At which order in the interaction does each density-matrix bound fail? Singlet BeB⁺ at 2.7 Å, (4e, 8o)

The bond is stretched from 2.21 to 2.7 Å. H is the Coulomb Hamiltonian of 4 electrons in the 8 active orbitals of a ¹A₁ CASSCF/cc-pVTZ solution, with 2 inner orbitals (2 a₁) kept full. The orbitals listed are the canonical Hartree–Fock orbitals of this H. This finite model is defined by its integrals in double precision, and its lower bounds say nothing about the continuum.

Orbitals (C2v labels; main atomic weights):
1 (a₁): B 2sσ
2 (a₁): σ; Be 2s 69%, B 2p 24%
3 (a₁): mixed σ; B 2p 55%, Be 2s 24%
4 (b₁), 5 (b₂): π; B 2p 81%, Be 2p 15%
6 (b₁), 7 (b₂): π*; Be 2p 76%, B 2p 15%
8 (a₁): σ*; Be 2p 65%, B 2p 17%, non-valence 16%

The determinant Φ with occupations |22000000⟩ lies at −38.8493 hartree. E is H's lowest singlet eigenvalue, in millihartree (mEh) from there, and −E will be called the correlation energy. Now let F be Φ's Fock operator and H(λ) = F + λ(H − F), with integrals again in double precision. E(λ) is its lowest singlet eigenvalue minus ⟨Φ|H(λ)|Φ⟩. How do the lower bounds on E(λ)/λ² depend on λ?

Energy bounds are rounded outwards (lower ones down, upper ones up). The gaps and percentages that follow come from the printed numbers, and are rounded up where marked ≤.

⟨H⟩ is linear in the one- and two-electron density matrices (the moments), so its minimum under conditions that every state obeys is a lower bound, here certified in interval arithmetic. The minimizing moments are called the optimum. With annihilators a, occupations n = a†a and their total N, ⟨B†B⟩ ≥ 0 for any linear combination B of monomials aa (D), a†a† (Q) or a†a (G). For aaa (T1) or a†aa (T2), the three-electron terms cancel in ⟨B†B + BB†⟩ ≥ 0. The moments are spin-invariant, and obey the sum rules ⟨X(N − 4)⟩ = ⟨XS_z⟩ = 0 for X = 1 or a†a.

The orbital energies are −784, −524, −197, −147, −147, −47, −47, 91 mEh. As λ → 0, E/λ² tends to the MP2 energy. In it, moving electrons i,j → a,b gives −c(x² + y² − xy)/Δ, with the repulsion integrals x = (i,a|j,b) and y = (i,b|j,a), the rise Δ in orbital energies, and c = 1, 2 or 4 orderings of the indices. The largest terms are:
2,2 → 3,3: (2,3|2,3) = 85, so −85²/654 = −11.0
1,1 → 4,4: (1,4|1,4) = 82, so −82²/1274 = −5.3
1,1 → 5,5: (1,5|1,5) = 82, so −82²/1274 = −5.3
1,2 → 3,8: (1,3|2,8) = 31 and (1,8|2,3) = −1, so −4×(31² + 1² + 31×1)/1202 = −3.3
2,2 → 6,6: (2,6|2,6) = 54, so −54²/954 = −3.1
2,2 → 7,7: (2,7|2,7) = 54, so −54²/954 = −3.1
1,2 → 4,6: (1,4|2,6) = 31 and (1,6|2,4) = 18, so −4×(31² + 18² − 31×18)/1114 = −2.6
From unrounded integrals, all terms add up to −52.19 (uncertified).

Bounds on E/λ², from above by the numerically exact full-CI state Ψ, with each gap as a share of that correlation energy. Pauli caps each spin orbital at one electron, and – was not solved.
λ | weight of Φ | upper | D+Pauli | DQ | DG | DQG | DQG+T1 | DQG+T1+T2
1/32 | 0.99995 | −52.974 | −10040 (18853%) | −112.0 (111%) | −56.10 (5.9%) | −54.408 (2.7%) | −53.888 (1.7%) | –
1/16 | 0.99978 | −53.783 | −5102 (9386%) | −113.0 (110%) | −56.94 (5.9%) | −55.211 (2.7%) | −54.694 (1.7%) | –
1/8 | 0.9991 | −55.4760 | −2632 (4644%) | −115.1 (107%) | −58.75 (5.9%) | −56.910 (2.6%) | −56.394 (1.7%) | −55.4761 (≤ 0.00019%)
1/4 | 0.9958 | −59.2007 | −1395 (2256%) | −119.6 (102%) | −62.84 (6.1%) | −60.750 (2.6%) | −60.219 (1.7%) | −59.2014 (0.0012%)
1/2 | 0.9774 | −68.3300 | −774 (1033%) | −131.0 (92%) | −73.28 (7.2%) | −70.86 (3.7%) | −70.098 (2.6%) | −68.3381 (0.012%)
1 | 0.828 | −96.945 | −457 (371%) | −225.5 (133%) | −108.18 (12%) | −106.94 (10%) | −104.81 (8.1%) | −97.188 (0.25%)
2 | 0.070 | −189.41 | −383.2 (102%) | −383.2 (102%) | −216.2 (14%) | −216.2 (14%) | −216.1 (14%) | −206.58 (9.1%)
−1/2 | 0.9914 | −42.2327 | −594 (1306%) | −99.3 (135%) | −45.91 (8.7%) | −44.64 (5.7%) | −43.675 (3.4%) | −42.2405 (0.018%)
−1 | 0.975 | −35.5621 | −356 (901%) | −95.2 (168%) | −40.08 (13%) | −39.26 (10%) | −38.30 (7.7%) | −35.7108 (0.42%)
seconds at λ = 1 | – | – | 0.05 | 0.06 | 0.09 | 0.1 | 0.2 | 1.6

If a gap in E goes as λᵖ, then doubling λ multiplies the gap in E/λ² by 2ᵖ⁻².
conditions | λ | p
D+Pauli | 1/32 to 1/16 | 2 + log₂(5048.217/9987.026) = 1.0
DQ | 1/32 to 1/16 | 2 + log₂(59.217/59.026) = 2.0
DG | 1/32 to 1/16 | 2 + log₂(3.157/3.126) = 2.0
DQG | 1/32 to 1/16 | 2 + log₂(1.428/1.434) = 2.0
DQG+T1 | 1/32 to 1/16 | 2 + log₂(0.911/0.914) = 2.0
DQG+T1+T2 | 1/2 to 1 | 2 + log₂(0.243/0.0081) = 6.9
To judge by these couplings: D+Pauli fails already at first order; DQ, DG, DQG and DQG+T1 get the second-order (MP2) term wrong; DQG+T1+T2 has an error that falls much faster than λ².

An eigenvalue is the least value of a condition's mean square over B with coefficients of norm 1. These are uncertified, like the moments below (– if above −10⁻⁵).
λ | 1/8 | 1/4 | 1/2 | 1 | 2 | −1/2 | −1
G at the DQ optimum | −0.0016 | −0.0070 | −0.035 | −0.33 | −0.83 | −0.019 | −0.058
T1 at the DQG optimum | −0.00005 | −0.00020 | −0.0013 | −0.016 | −0.025 | −0.0011 | −0.0042
T2 at the DQG optimum | −0.00006 | −0.00028 | −0.0016 | −0.025 | −0.083 | −0.0016 | −0.0070

At λ = 1/4, the DQ optimum violates G, for example on orbital 1 [B 2sσ]. For B = a†₁↑a₁↓, B†B = (1−n₁↑)n₁↓ = n₁↓ − n₁↑n₁↓ has the rounded mean 0.000 in Ψ, but −0.002 in that optimum.

At λ = 1/4, the DQG optimum violates T2, for example on orbitals 1 [B 2sσ], 2 [σ], 3 [mixed σ] and 8 [σ*]. Take B₁ = a†₃↓a₂↑a₁↑ and B₂ = a†₃↓a₈↑a₃↑ (braces are anticommutators).
rounded mean of | Ψ | DQG
{B₁†, B₁} = n₁↑n₂↑(1−n₃↓) + (1−n₁↑)(1−n₂↑)n₃↓ = n₃↓ + n₁↑n₂↑ − n₁↑n₃↓ − n₂↑n₃↓ | 0.995775 | 0.996326
{B₂†, B₂} = n₃↑(1−n₃↓)n₈↑ + (1−n₃↑)n₃↓(1−n₈↑) | 0.000103 | 0.000023
{B₁†, B₂} = [(1−n₃↓) + n₃↓]a†₁↑a†₂↑a₈↑a₃↑ = a†₁↑a†₂↑a₈↑a₃↑ | −0.007143 | −0.007401
In the last column the cross term's size exceeds the Cauchy–Schwarz limit √(0.996326×0.000023) = 0.004787. For B = B₁ + 91B₂, ⟨B†B + BB†⟩ = 0.996326 + 8281×0.000023 − 182×0.007401 = −0.160193, against 0.548692 in Ψ.

At λ = 2, the DQ optimum violates G, for example on orbitals 4 [π] and 6 [π*]. Take B₁ = a†₆↓a₄↓ and B₂ = a†₄↑a₆↑.
rounded mean of | Ψ | DQ
B₁†B₁ = n₄↓(1−n₆↓) = n₄↓ − n₄↓n₆↓ | 0.432 | 0.000
B₂†B₂ = (1−n₄↑)n₆↑ = n₆↑ − n₄↑n₆↑ | 0.115 | 0.000
B₁†B₂ = a†₄↓a₆↓a†₄↑a₆↑ = a†₄↑a†₄↓a₆↓a₆↑ | −0.053 | −0.455
In the last column B₁ has a mean square of about zero, which by Cauchy–Schwarz leaves no room for such a cross term. For B = B₁ + B₂, ⟨B†B⟩ = 0.000 + 0.000 − 2×0.455 = −0.910, against 0.441 in Ψ.

At λ = 2, the DQG optimum violates T2, for example on orbitals 1 [B 2sσ], 4 [π] and 6 [π*]. Take B₁ = n₁↑a₄↑, B₂ = n₁↓a₄↑, B₃ = a†₁↓a₆↓a₁↑ and B₄ = a†₁↓a₄↓a₁↑.
rounded mean of | Ψ | DQG
{B₁†, B₁} = n₁↑n₄↑ + n₁↑(1−n₄↑) = n₁↑ | 0.383 | 0.394
{B₂†, B₂} = n₁↓n₄↑ + n₁↓(1−n₄↑) | 0.383 | 0.394
{B₃†, B₃} = n₁↑(1−n₁↓)n₆↓ + (1−n₁↑)n₁↓(1−n₆↓) | 0.060 | 0.062
{B₄†, B₄} = n₁↑(1−n₁↓)n₄↓ + (1−n₁↑)n₁↓(1−n₄↓) | 0.064 | 0.021
{B₁†, B₂} = n₁↑n₁↓n₄↑ + n₁↑n₁↓(1−n₄↑) = n₁↑n₁↓ | 0.325 | 0.350
{B₁†, B₃} = −a†₁↓a₆↓a₁↑a†₁↑a†₄↑a₁↑ = a†₁↓a†₄↑a₆↓a₁↑ | −0.008 | −0.029
{B₁†, B₄} = −a†₁↓a₄↓a₁↑a†₁↑a†₄↑a₁↑ = a†₁↓a†₄↑a₄↓a₁↑ | −0.006 | 0.023
{B₂†, B₃} = −a†₁↓a†₄↑a₁↓a†₁↓a₆↓a₁↑ = −a†₁↓a†₄↑a₆↓a₁↑ | 0.008 | 0.029
{B₂†, B₄} = −a†₁↓a†₄↑a₁↓a†₁↓a₄↓a₁↑ = −a†₁↓a†₄↑a₄↓a₁↑ | 0.006 | −0.023
{B₃†, B₄} = [n₁↑(1−n₁↓) − (1−n₁↑)n₁↓]a†₆↓a₄↓ = (n₁↑ − n₁↓)a†₆↓a₄↓ | 0.008 | 0.029
For B = B₁ − B₂ + B₃ − B₄, the last column gives ⟨B†B + BB†⟩ = 0.394 + 0.394 + 0.062 + 0.021 − 2×0.350 − 2×0.029 − 2×0.023 − 2×0.029 − 2×0.023 − 2×0.029 = −0.095, against 0.216 in Ψ.

The DQ gap is 11 times the DG gap with repulsion (λ = 1), and 13 times it with attraction (λ = −1).